One electron on the bare nuclei of C₇H₅N (SMILES C#Cc1cccnc1)

The 13 nuclei of C₇H₅N are fixed by this idealized Z-matrix, in bohr and degrees:
C1
C2 C1 2.25
C3 C2 2.7 C1 180
C4 C3 2.65 C2 121
C5 C4 2.65 C3 119 C2 180
C6 C5 2.6 C4 118 C3 0
N7 C6 2.55 C5 124 C4 0
C8 N7 2.55 C6 117 C5 0
H9 C1 2 C2 180
H10 C4 2.05 C3 121 C2 0
H11 C5 2.05 C4 121 C3 180
H12 C6 2.05 C5 121 C4 180
H13 C8 2.05 C3 121 C2 0
One nonrelativistic electron in ℝ³ has H = −½Δ − Σ Zᵢ/rᵢ in atomic units. We enclose the deepest levels of this ion, C₇H₅N⁵³⁺.

Bounds are rounded outwards (lower ones down, upper ones up). Percentages come from the printed numbers.

Near a nucleus Z, the other 12 attract by Φ + U₁ + U₂ + …, where the multipole Uₗ has the angular mean square (Mₗrˡ)²/(2l+1), so M₁ is the field. Its 1s level should be near e = −Z²/2 − Φ. Distances are shown rounded, but all sums use them unrounded.
C1: Φ = 6/2.25 + 6/4.95 + 6/6.71 + 6/9.22 + 6/10.1 + 7/9.14 + 6/6.67 + 1/2 + 1/6.73 + 1/10.8 + 1/12.1 + 1/6.67 ≈ 8.656, so e ≈ −26.656. The fields, 1.2 from C2, 0.25 from H9, 0.24 from C3, 0.14 from C8 and 8 more, combine to M₁ = 1.69; M₂ = 0.760 and M₃ = 0.188.
C2: Φ = 6/2.25 + 6/2.7 + 6/4.66 + 6/7.06 + 6/7.85 + 7/6.99 + 6/4.61 + 1/4.25 + 1/5.13 + 1/8.75 + 1/9.90 + 1/5.07 ≈ 10.938, so e ≈ −28.938. The fields, 1.2 from C1, 0.82 from C3, 0.28 from C8, 0.28 from C4 and 8 more, combine to M₁ = 0.486; M₂ = 0.970 and M₃ = 0.111.
C3: Φ = 6/4.95 + 6/2.7 + 6/2.65 + 6/4.57 + 6/5.16 + 7/4.54 + 6/2.60 + 1/6.95 + 1/4.10 + 1/6.44 + 1/7.20 + 1/4.06 ≈ 12.953, so e ≈ −30.953. The fields, 0.89 from C8, 0.85 from C4, 0.82 from C2, 0.34 from N7 and 8 more, combine to M₁ = 0.627; M₂ = 0.630 and M₃ = 0.293.
C4: Φ = 6/6.71 + 6/4.66 + 2×6/2.65 + 2×6/4.50 + 7/5.27 + 1/8.62 + 1/2.05 + 1/4.10 + 2×1/6.39 ≈ 11.864, so e ≈ −29.864. The fields, 0.85 from C3, 0.85 from C5, 0.30 from C6, 0.30 from C8 and 8 more, combine to M₁ = 1.47; M₂ = 0.542 and M₃ = 0.238.
C5: Φ = 6/9.22 + 6/7.06 + 6/4.57 + 6/2.65 + 6/2.6 + 7/4.55 + 6/5.16 + 1/11.2 + 1/4.08 + 1/2.05 + 1/4.06 + 1/7.21 ≈ 11.295, so e ≈ −29.295. The fields, 0.89 from C6, 0.85 from C4, 0.34 from N7, 0.29 from C3 and 8 more, combine to M₁ = 1.61; M₂ = 0.518 and M₃ = 0.250.
C6: Φ = 6/10.1 + 6/7.85 + 6/5.16 + 6/4.50 + 6/2.6 + 7/2.55 + 6/4.35 + 1/12.1 + 1/6.37 + 1/4.06 + 1/2.05 + 1/6.17 ≈ 11.424, so e ≈ −29.424. The fields, 1.1 from N7, 0.89 from C5, 0.32 from C8, 0.30 from C4 and 8 more, combine to M₁ = 1.65; M₂ = 0.580 and M₃ = 0.282.
N7: Φ = 6/9.14 + 6/6.99 + 6/4.54 + 6/5.27 + 6/4.55 + 2×6/2.55 + 1/11.1 + 1/7.32 + 1/6.39 + 2×1/3.89 ≈ 10.896, so e ≈ −35.396. The fields, 0.92 from C6, 0.92 from C8, 0.29 from C3, 0.29 from C5 and 8 more, combine to M₁ = 1.88; M₂ = 0.528 and M₃ = 0.248.
C8: Φ = 6/6.67 + 6/4.61 + 6/2.60 + 6/4.50 + 6/5.16 + 6/4.35 + 7/2.55 + 1/8.58 + 1/6.38 + 1/7.21 + 1/6.16 + 1/2.05 ≈ 12.191, so e ≈ −30.191. The fields, 1.1 from N7, 0.89 from C3, 0.32 from C6, 0.30 from C4 and 8 more, combine to M₁ = 1.48; M₂ = 0.629 and M₃ = 0.280.

Cutting space into disjoint balls and their exterior, with Neumann conditions, lowers every level. For a nucleus alone in a ball of radius d, the slopes of hydrogen's regular s and p solutions at Zd give floors, in units of Z²: N (d = 0.8) has its first two levels above −0.503×49 and −0.181×49; C (d = 0.9) has its first two levels above −0.504×36 and −0.183×36; H (d = 0.6) has no level under −2.557. In C3's ball the others attract by at most Σ Z/(distance − 0.9) ≈ 6/4.05 + 6/1.8 + 6/1.75 + 6/3.67 + 6/4.26 + 7/3.64 + 6/1.70 + 1/6.05 + 1/3.20 + 1/5.54 + 1/6.30 + 1/3.16, which rounds up to 17.9. The exterior's potential is harmonic, so it is lowest on some ball's surface. For each ball, here are that attraction, the floors under its first two levels, and the floor under the potential on its surface.
ball | others | first | second | surface
C1 | 11.7 | −29.9 | −18.3 | −18.4
C2 | 15.0 | −33.2 | −21.6 | −21.7
C3 | 17.9 | −36.1 | −24.5 | −24.6
C4 | 16.1 | −34.3 | −22.7 | −22.8
C5 | 15.4 | −33.6 | −22.0 | −22.1
C6 | 15.8 | −34.0 | −22.4 | −22.5
N7 | 14.2 | −38.9 | −23.1 | −23.0
C8 | 16.8 | −35.0 | −23.4 | −23.5
H13 (the worst H) | 13.9 | −16.5 | – | −15.6
So at most 8 levels lie under ρ = −24.6, set by C3's surface, and the ground energy is at least −38.9, against −1458 for the united atom.

With that count, Temple's lower bound lies about σ²/(−24.6 − e) under the energy of a trial function with variance σ². A plain 1s has σ² ≈ M₁²/Z² + 9M₂²/2Z⁴ + 45M₃²/Z⁶. The factor 1 + Σ Uₗ(1/(lZ²) + r/((l+1)Z)), over l ≤ L, cancels those multipoles and gains about 9M₁²/4Z⁴ + 15M₂²/2Z⁶ + 525M₃²/8Z⁸.
C1: σ² ≈ 1.69²/36 + 0.760²/288 + 0.188²/1037 ≈ 0.081, and with every remainder bounded it is at most 0.083, costing 0.083/2.06 = 0.040. Polarizing gains 0.0050 + 9.3×10⁻⁵ + 1.4×10⁻⁶, and leaves σ² ≤ 0.0033, 0.00039, 0.00031 for L = 1, 2, 3.
C2: σ² ≈ 0.486²/36 + 0.970²/288 + 0.111²/1037 ≈ 0.0098, and with every remainder bounded it is at most 0.011, costing 0.011/4.34 = 0.0025. Polarizing gains 0.00041 + 0.00015 + 4.8×10⁻⁷, and leaves σ² ≤ 0.0035, 4.0×10⁻⁵, 3.6×10⁻⁵ for L = 1, 2, 3.
C3: σ² ≈ 0.627²/36 + 0.630²/288 + 0.293²/1037 ≈ 0.012, and with every remainder bounded it is at most 0.013, costing 0.013/6.35 = 0.0020. Polarizing gains 0.00068 + 6.4×10⁻⁵ + 3.4×10⁻⁶, and leaves σ² ≤ 0.0016, 0.00011, 1.4×10⁻⁵ for L = 1, 2, 3.
C4: σ² ≈ 1.47²/36 + 0.542²/288 + 0.238²/1037 ≈ 0.061, and with every remainder bounded it is at most 0.062, costing 0.062/5.26 = 0.012. Polarizing gains 0.0038 + 4.7×10⁻⁵ + 2.2×10⁻⁶, and leaves σ² ≤ 0.0014, 0.00021, 0.00013 for L = 1, 2, 3.
C5: σ² ≈ 1.61²/36 + 0.518²/288 + 0.250²/1037 ≈ 0.073, and with every remainder bounded it is at most 0.074, costing 0.074/4.70 = 0.016. Polarizing gains 0.0045 + 4.3×10⁻⁵ + 2.4×10⁻⁶, and leaves σ² ≤ 0.0014, 0.00026, 0.00018 for L = 1, 2, 3.
C6: σ² ≈ 1.65²/36 + 0.580²/288 + 0.282²/1037 ≈ 0.077, and with every remainder bounded it is at most 0.078, costing 0.078/4.82 = 0.016. Polarizing gains 0.0047 + 5.4×10⁻⁵ + 3.1×10⁻⁶, and leaves σ² ≤ 0.0017, 0.00031, 0.00021 for L = 1, 2, 3.
N7: σ² ≈ 1.88²/49 + 0.528²/534 + 0.248²/2614 ≈ 0.073, and with every remainder bounded it is at most 0.073, costing 0.073/10.8 = 0.0068. Polarizing gains 0.0033 + 1.8×10⁻⁵ + 7.0×10⁻⁷, and leaves σ² ≤ 0.00068, 0.00012, 8.4×10⁻⁵ for L = 1, 2, 3.
C8: σ² ≈ 1.48²/36 + 0.629²/288 + 0.280²/1037 ≈ 0.062, and with every remainder bounded it is at most 0.063, costing 0.063/5.59 = 0.011. Polarizing gains 0.0038 + 6.4×10⁻⁵ + 3.1×10⁻⁶, and leaves σ² ≤ 0.0018, 0.00025, 0.00014 for L = 1, 2, 3.

Lehmann's method treats the 8 functions together: if (H−λ)(H−ρ) is negative on the span of m of them, m levels lie between λ and ρ. Terms between sites are bounded by Cauchy–Schwarz. This and Ritz's upper bounds take 1.3 s of interval arithmetic. The table has each level's enclosure without polarization, its widths before rounding as L grows, and the best enclosure.
level | near | L=0 | widths at L=1, 2, 3 | best | width/Φ
1 | N7 | [−35.4025, −35.3956] | 6×10⁻⁵, 1×10⁻⁵, 7×10⁻⁶ | [−35.398976, −35.398969] | 6×10⁻⁵%
2 | C3 | [−30.9554, −30.9533] | 0.0003, 2×10⁻⁵, 3×10⁻⁶ | [−30.954141, −30.954136] | 4×10⁻⁵%
3 | C8 | [−30.203, −30.191] | 0.0003, 4×10⁻⁵, 2×10⁻⁵ | [−30.19493, −30.19490] | 0.0002%
4 | C4 | [−29.876, −29.863] | 0.0003, 4×10⁻⁵, 2×10⁻⁵ | [−29.86778, −29.86775] | 0.0003%
5 | C6 | [−29.440, −29.423] | 0.0004, 7×10⁻⁵, 5×10⁻⁵ | [−29.42843, −29.42837] | 0.0005%
6 | C5 | [−29.311, −29.295] | 0.0003, 6×10⁻⁵, 5×10⁻⁵ | [−29.29990, −29.29984] | 0.0005%
7 | C2 | [−28.9400, −28.9376] | 0.0008, 1×10⁻⁵, 1×10⁻⁵ | [−28.938198, −28.938187] | 0.0001%
8 | C1 | [−26.697, −26.656] | 0.002, 0.0002, 0.0001 | [−26.6616, −26.6613] | 0.003%

The C levels spread over at least 4.29, from C3 up to C1. To more digits C1's e is in [−26.6562577, −26.6562576], so level 8 lies between 0.00504 and 0.00535 below it. The balls' −38.9 was 9.9% too low.